A particle on a graph of seven sites and eight bonds with one lead

A particle hops with amplitude −1 along the bonds 1–2, 1–3, 2–4, 3–4, 3–5, 4–6, 5–6, 5–7, and along semi-infinite chains: one at site 4. The graph's sites have energies ε, and the chains' sites 0. Is the bottom of the spectrum, E₀, a bound state below the band edge −2?
  (a) ε = (1, 1, 0, 1, 0, 0, 0)
  (b) ε = (0, 0, 0, 0, 0, 0, 0)
  (c) ε = (1, 0, 0, 0, 0, 0, 0)
  (d) ε = (−1, 1, 0, 0, 0, 0, 1)

Bounds are rounded outwards (lower ones down, upper ones up). Percentages come from the rounded numbers as printed.

(a) No hopping is positive, so for any positive ψ, H minus the ratios Hψ/ψ is a sum of squares. The least ratio is therefore a lower bound, even if ψ is not normalizable. Let ψ change by a factor x with each step out along a chain, where the ratio is then −x − 1/x. With x = 3/5 and ψ = (11, 10, 25, 21, 25, 21, 11), Hψ on the graph is
  11 − 10 − 25 = −24, 10 − 11 − 21 = −22, −11 − 21 − 25 = −57, 21 − 10 − 25 − 21 − 63/5 = −238/5, −25 − 21 − 11 = −57, −21 − 25 = −46, −25
The least ratio is −57/25 there and −34/15 outside, so E₀ ≥ −2.28.

For an upper bound, take x = 3/5 and ψ = (2, 2, 5, 4, 5, 4, 2). A chain at site i has the amplitudes ψᵢx, ψᵢx², …, which add ψᵢ²x²/(1 − x²) to the squared norm and −2ψᵢ²x/(1 − x²) to the energy. Over the chains Σψᵢ² = 16, so ⟨H⟩ = [−2(4 + 10 + 8 + 20 + 25 + 16 + 20 + 10) + 4 + 4 + 16 − 16·(15/8)]/[94 + 16·(9/16)] = −232/103 ≤ −2.2524. As that is below −2, the particle binds.

Hence −2.28 ≤ E₀ ≤ −2.2524, a gap of 11% of the trial state's binding energy (2.2524 − 2 = 0.2524). Numerically (uncertified) E₀ ≈ −2.2550, so the lower bound has 91% of the slack.

(b) With x = 1/2 and ψ = (13, 14, 20, 23, 16, 15, 7), Hψ is
  −14 − 20 = −34, −13 − 23 = −36, −13 − 23 − 16 = −52, −14 − 20 − 15 − 23/2 = −121/2, −20 − 15 − 7 = −42, −23 − 16 = −39, −16
The least ratio is −121/46 there and −5/2 outside, so E₀ ≥ −121/46 ≥ −2.6305.

For an upper bound, take x = 1/2 and ψ = (4, 4, 6, 7, 5, 5, 2). Over the chains Σψᵢ² = 49, so ⟨H⟩ = [−2(16 + 24 + 28 + 42 + 30 + 35 + 25 + 10) − 49·(4/3)]/[171 + 49·(1/3)] = −728/281 ≤ −2.5907. As that is below −2, the particle binds.

Hence −2.6305 ≤ E₀ ≤ −2.5907, a gap of 6.7% of the trial state's binding energy (2.5907 − 2 = 0.5907). Numerically E₀ ≈ −2.5948, so the lower bound has 90% of the slack.

(c) With x = 1/2 and ψ = (10, 14, 21, 26, 18, 18, 7), Hψ is
  10 − 14 − 21 = −25, −10 − 26 = −36, −10 − 26 − 18 = −54, −14 − 21 − 18 − 13 = −66, −21 − 18 − 7 = −46, −26 − 18 = −44, −18
The least ratio is −18/7 there and −5/2 outside, so E₀ ≥ −18/7 ≥ −2.5715.

For an upper bound, take x = 1/2 and ψ = (3, 4, 6, 7, 5, 5, 2). Over the chains Σψᵢ² = 49, so ⟨H⟩ = [−2(12 + 18 + 28 + 42 + 30 + 35 + 25 + 10) + 9 − 49·(4/3)]/[164 + 49·(1/3)] = −1369/541 ≤ −2.5304. As that is below −2, the particle binds.

Hence −2.5715 ≤ E₀ ≤ −2.5304, a gap of 7.7% of the trial state's binding energy (2.5304 − 2 = 0.5304). Numerically E₀ ≈ −2.5328, so the lower bound has 94% of the slack.

(d) With x = 5/11 and ψ = (19, 11, 20, 20, 14, 13, 4), Hψ is
  −19 − 11 − 20 = −50, 11 − 19 − 20 = −28, −19 − 20 − 14 = −53, −11 − 20 − 13 − 100/11 = −584/11, −20 − 13 − 4 = −37, −20 − 14 = −34, 4 − 14 = −10
The least ratio is −146/55 there and −146/55 outside, so E₀ ≥ −146/55 ≥ −2.6546.

For an upper bound, take x = 1/2 and ψ = (6, 3, 6, 6, 4, 4, 1). Over the chains Σψᵢ² = 36, so ⟨H⟩ = [−2(18 + 36 + 18 + 36 + 24 + 24 + 16 + 4) − 36 + 9 + 1 − 36·(4/3)]/[150 + 36·(1/3)] = −71/27 ≤ −2.6296. As that is below −2, the particle binds.

Hence −2.6546 ≤ E₀ ≤ −2.6296, a gap of 4.0% of the trial state's binding energy (2.6296 − 2 = 0.6296). Numerically E₀ ≈ −2.6352, so the lower bound has 78% of the slack.